A ground-state bootstrap for a spin-½ chain with XIZ, ZIX, XYY, YYX and XX terms

Each site n ∈ ℤ has a spin ½, with Pauli matrices Xₙ, Yₙ, Zₙ, and

H = Σₙ [−XₙZₙ₊₂ − ZₙXₙ₊₂ − XₙYₙ₊₁Yₙ₊₂ − YₙYₙ₊₁Xₙ₊₂ + 2 XₙXₙ₊₁].

Without a trial state, bound ⟨ZₙZₙ₊₁⟩ and the energy per site, e, in every translation-invariant ground state.

Bounds are rounded outwards (lower ones down, upper ones up). Widths and percentages come from the printed bounds.

A ground state is stationary and no local operator A can lower its energy, so ⟨[H, A]⟩ = 0 and ⟨A†[H, A]⟩ ≥ 0. Here

[H, Xₙ] = 2i(−Xₙ₋₂Yₙ − YₙXₙ₊₂ + Xₙ₋₂Yₙ₋₁Zₙ + Xₙ₋₁ZₙYₙ₊₁ + Yₙ₋₁ZₙXₙ₊₁ + ZₙYₙ₊₁Xₙ₊₂),
[H, Yₙ] = 2i(2Xₙ₋₁Zₙ + 2ZₙXₙ₊₁ + Xₙ₋₂Xₙ − Zₙ₋₂Zₙ + XₙXₙ₊₂ − ZₙZₙ₊₂ − Yₙ₋₂Yₙ₋₁Zₙ − ZₙYₙ₊₁Yₙ₊₂),
[H, Zₙ] = 2i(−2Xₙ₋₁Yₙ − 2YₙXₙ₊₁ + Zₙ₋₂Yₙ + YₙZₙ₊₂ − Xₙ₋₂Yₙ₋₁Xₙ + Yₙ₋₂Yₙ₋₁Yₙ − Xₙ₋₁XₙYₙ₊₁ − Yₙ₋₁XₙXₙ₊₁ − XₙYₙ₊₁Xₙ₊₂ + YₙYₙ₊₁Yₙ₊₂).

A semidefinite program over locally translation-invariant density matrices on four spins gives only ⟨ZₙZₙ₊₁⟩ ≥ −1. Each line adds one equation, or the real part of one inequality, rescaled and with its strings translated to the origin. It was picked for its gain and brevity, from up to 12 violated ones tried at that step. Its value at the previous optimum and the program's new bound follow.
- A = Y₁ + Y₂ − iZ₁Z₂: ⟨6X₁X₂ − 4Z₁Z₂ − X₁Z₃ − Z₁X₃ − 2Z₁Z₄ − 2X₁Y₂Y₃ − 2Y₁Y₂X₃ − Y₁Y₂Z₄ − Z₁Y₃Y₄⟩ ≤ 0 (was 6.00), and now ⟨ZₙZₙ₊₁⟩ ≥ −0.796.
- A = Y₁: ⟨2X₁Z₂ + 2Z₁X₂ + 2X₁X₃ − 2Z₁Z₃ − Y₁Y₂Z₃ − Z₁Y₂Y₃⟩ = 0 (was −1.16), and now ⟨ZₙZₙ₊₁⟩ ≥ −0.744.
- A = Y₁ + Y₂ + iX₁X₂: ⟨2X₁X₂ − 2Z₁Z₂ − 3X₁Z₃ − 3Z₁X₃ − 2X₁X₄ − 2X₁Y₂Y₃ − 2Y₁Y₂X₃ + 2Y₁Z₂Y₃⟩ ≤ 0 (was 0.96), and now ⟨ZₙZₙ₊₁⟩ ≥ −0.729.
- A = Y₁ − iZ₁X₂: ⟨4X₁X₂ − X₁Z₂ + 2X₁X₃ − 2X₁Z₃ − 2Z₁X₃ − Z₁X₄ − X₁Y₂Y₃ − 2Y₁Y₂X₃ − Y₁Y₂X₄⟩ ≤ −2 (was −1.66), and now ⟨ZₙZₙ₊₁⟩ ≥ −0.718.

Starting afresh from ⟨ZₙZₙ₊₁⟩ ≤ 1:
- A = Y₁: ⟨2X₁Z₂ + 2Z₁X₂ + 2X₁X₃ − 2Z₁Z₃ − Y₁Y₂Z₃ − Z₁Y₂Y₃⟩ = 0 (was −2.00), and now ⟨ZₙZₙ₊₁⟩ ≤ 0.898.
- A = X₁Z₂ − Z₁X₂: ⟨4X₁X₂ + 2Z₁Z₂ − 2X₁Z₃ − 2Z₁X₃ − 2X₁Y₂Y₃ − 2Y₁Y₂X₃ + X₁Y₂Y₄ + Y₁Y₃X₄⟩ ≤ 0 (was 1.05), and now ⟨ZₙZₙ₊₁⟩ ≤ 0.881.
- A = Y₁ − Y₂: ⟨4X₁X₂ + 2Z₁Z₂ − 2X₁Z₃ − 2Z₁X₃ − X₁Y₂Y₃ − Y₁Y₂X₃⟩ ≤ 0 (was 0.17), and now ⟨ZₙZₙ₊₁⟩ ≤ 0.878.
- A = X₁Y₂: ⟨2Z₁ + X₁Z₂ + Z₁X₃ + X₁X₂X₃ + 2X₁Z₂X₃ − Y₁Y₂X₃ − Z₁X₂Z₃ + X₁X₂X₄ − X₁Z₂Z₄ − X₁Y₃Y₄ + X₁Y₂Z₃Y₄ − X₁Z₂Y₃Y₄⟩ = 0 (was −0.89), and now ⟨ZₙZₙ₊₁⟩ ≤ 0.871.

Starting afresh from e ≤ 3.081:
- A = Z₁Y₂: ⟨4X₁X₂ − 3X₁Z₃ − 3Z₁X₃ − 4X₁Y₂Y₃ − 2Y₁Y₂X₃⟩ ≤ 0 (was 7.90), and now e ≤ 0.694.
- A = Y₁ − 3iZ₁X₂: ⟨20X₁X₂ − 3X₁Z₂ + 6X₁X₃ − 10X₁Z₃ − 10Z₁X₃ − 3Z₁X₄ − 5X₁Y₂Y₃ − 14Y₁Y₂X₃ − 3Y₁Y₂X₄⟩ ≤ −6 (was 14.36), and now e ≤ 0.116.
- A = 3X₁Z₂ − Z₁Z₂: ⟨40X₁X₂ + 6X₁Z₂ − 6Z₁X₂ − 6X₁X₃ − 20X₁Z₃ − 20Z₁X₃ − 6Z₁Z₃ − 29X₁Y₂Y₃ − 11Y₁Y₂X₃ − 3Y₁Y₂Z₃ + 3Z₁Y₂Y₃⟩ ≤ 0 (was 16.20), and now e ≤ 0.016.

The state may be averaged over complex conjugation and over the Pauli strings that commute with H, which settles many equations. With the remaining ones that fit the window (for single strings A within it), and the inequalities of all A on k adjacent spins, the bounds are as follows. Widths are those of e, relative to the estimate |e| ≈ 2.52281 from the trial state below.

spins | k | equations | ⟨ZₙZₙ₊₁⟩ | e | width / |e| | time
3 | 1 | 1 | −0.905 to 0.925 | −3.636 to 0.001 | 144% | 0.04 s
4 | 2 | 5 | −0.640 to 0.845 | −2.727 to −0.625 | 83% | 0.1 s
5 | 3 | 22 | −0.436 to 0.535 | −2.5883 to −1.359 | 49% | 2 s
6 | 3 | 92 | −0.382 to 0.467 | −2.587 to −1.418 | 46% | 28 s

A matrix-product state of bond dimension 32 has ⟨ZₙZₙ₊₁⟩ = −0.2206 and proves e ≤ −2.52281. On five spins:

conditions | ⟨ZₙZₙ₊₁⟩
equations only | −0.814 to 0.845
equations, k = 1 | −0.765 to 0.845
equations, k = 2 | −0.505 to 0.726
equations, k = 3 | −0.436 to 0.535
e ≤ −2.52281 only | −0.475 to 0.010
equations, k = 3, e ≤ −2.52281 | −0.331 to −0.082

The interval from commutators, of width 0.971, is 2.0 times wider than the one from the trial energy, of width 0.485. On five spins positivity alone gives e ≥ −2.5933, and commutators raise that to −2.5883, closing about 7% of its gap to −2.52281. Without a trial state, the best bounds are −0.382 ≤ ⟨ZₙZₙ₊₁⟩ ≤ 0.467 and −2.587 ≤ e ≤ −1.418. They come from the first table's row for six spins. The programs' certificates are not printed.